Dicke model of 10 + 50 qubits

Qubits with Pauli matrices X, Y, Z form groups of N = 10 and 50, and Σₛ sums over group s. They couple to an untruncated mode through q = a + a† and yₛ = ΣₛXᵢ/√Nₛ. In units of a's quantum,
H = a†a + 0.25Σ₁Zᵢ + 0.5Σ₂Zᵢ + 0.2qy₁ + 0.6qy₂.
Enclose the ground energy E over all spin sectors, and ⟨q²⟩.

Bounds are rounded outwards (lower ones down, upper ones up), and product states' energies are rounded up. Gaps come from the printed numbers.

With |A|² = A†A, a†a = |a − a†|²/4 + q²/4 − 1/2, so the commuting coordinates x = (q, y₁, y₂) have the potential xᵀKx/4, with K = [1, 0.4, 1.2; 0.4, 0, 0; 1.2, 0, 0]. The qubits' splittings are Δ = 0.5, 1. If each group were an oscillator (Holstein–Primakoff), the squared frequencies would be the eigenvalues of diag(1, 0.5, 1)(K + diag(0, 0.5, 1)), so z³ − 2.25z² − 0.02z + 0.19 = 0 and z ≈ −0.278, 0.308, 2.22. A negative root means that ⟨X⟩ = 0 is unstable at large N, so there is no estimate. A product state with ⟨X⟩ = 0.895, 0.803, and each mode in its best Gaussian state, gives E ≤ −31.7984. Ritz's method on 5456 permutation-symmetric states about it gives E ≤ −31.8573, a gain of C ≈ 0.0589.

From below, subtract |A|²/4 for one operator A on each mode and each qubit, as if the ground state were a Gaussian in x.
For a: A = (a − a†) + 0.884q + 0.558y₁ + 0.955y₂. Its commutator leaves (0.884 − 1)/2 = −0.058.
For a qubit of group 1: A = −icY + 1.06(X − y₁/√10) + (0.127q + 0.788y₁ − 0.209y₂)/√10. Its own X has the weight 1.06 + (0.788 − 1.06)/10 = 1.0328, so c = 0.5/1.0328 ≈ 0.48412 makes the commutator supply 0.25Z. In the sum over the group, Σ(X − y/√N)² = N − y² and its cross terms cancel, so the group costs 10(c² + 1.06²)/4 ≤ 3.395.
For a qubit of group 2: A = −icY + 1.297(X − y₂/√50) + (0.448q − 0.433y₁ + 0.849y₂)/√50. Its own X has the weight 1.297 + (0.849 − 1.297)/50 = 1.28804, so c = 1/1.28804 ≈ 0.776373, and the cost is 50(c² + 1.297²)/4 ≤ 28.5621.
Let W's rows be the linear forms in x that end each A. What is left of K is
K + diag(0, 1.06², 1.297²) − WᵀW = [0.001711, 0.000636, 0.001971; 0.000636, 0.003803, −0.000581; 0.001971, −0.000581, 0.005702].
That is positive semidefinite, with the nonzero pivots 0.0017, 0.0036, 0.0029, so E ≥ −0.058 − 3.395 − 28.5621 = −32.0151.

With more digits, and with parts of W left out:
restriction | lower bound | gap/C | time
no x in the mode's A (adiabatic) | −32.299 | 7.5 | 20 ms
W diagonal | −32.727 | 15 | 10 ms
no q in the qubits' A | −32.062 | 3.5 | 10 ms
no y in the mode's A | −32.295 | 7.4 | 20 ms
no restriction | −31.9900 | 2.3 | 10 ms

Re-optimized squares give H + 0.01q² ≥ −31.3909 and H − 0.01q² ≥ −32.6651. Subtracting E ≤ −31.8573 and dividing shows 46.64 ≤ ⟨q²⟩ ≤ 80.78 in the ground state, where a's vacuum has 1.

With one thing changed, and C taken afresh in each row:
change | product state's ⟨X⟩ | its energy | oscillator estimate | E | gap/C
mode–qubit couplings × 0.25 | 0, 0 | −27.5000000 | −27.5133806 | [−27.5133758, −27.5133735] | 1.7e-4
× 0.5 | 0, 0 | −27.500000 | −27.560917 | [−27.560769, −27.560707] | 0.0010
× 0.75 | 0, 0 | −27.5000 | −27.7387 | [−27.7184, −27.7105] | 0.038
× 1.5 | 0.983, 0.963 | −57.054 | unstable | [−57.158, −57.068] | 6.4
× 2 | 0.995, 0.989 | −97.0803 | unstable | [−97.1425, −97.0857] | 11
each N × 4 | 0.895, 0.803 | −127.193 | unstable | [−127.385, −127.252] | 2.3
each N × 20 | 0.895, 0.803 | −635.969 | unstable | [−636.160, −636.027] | 2.3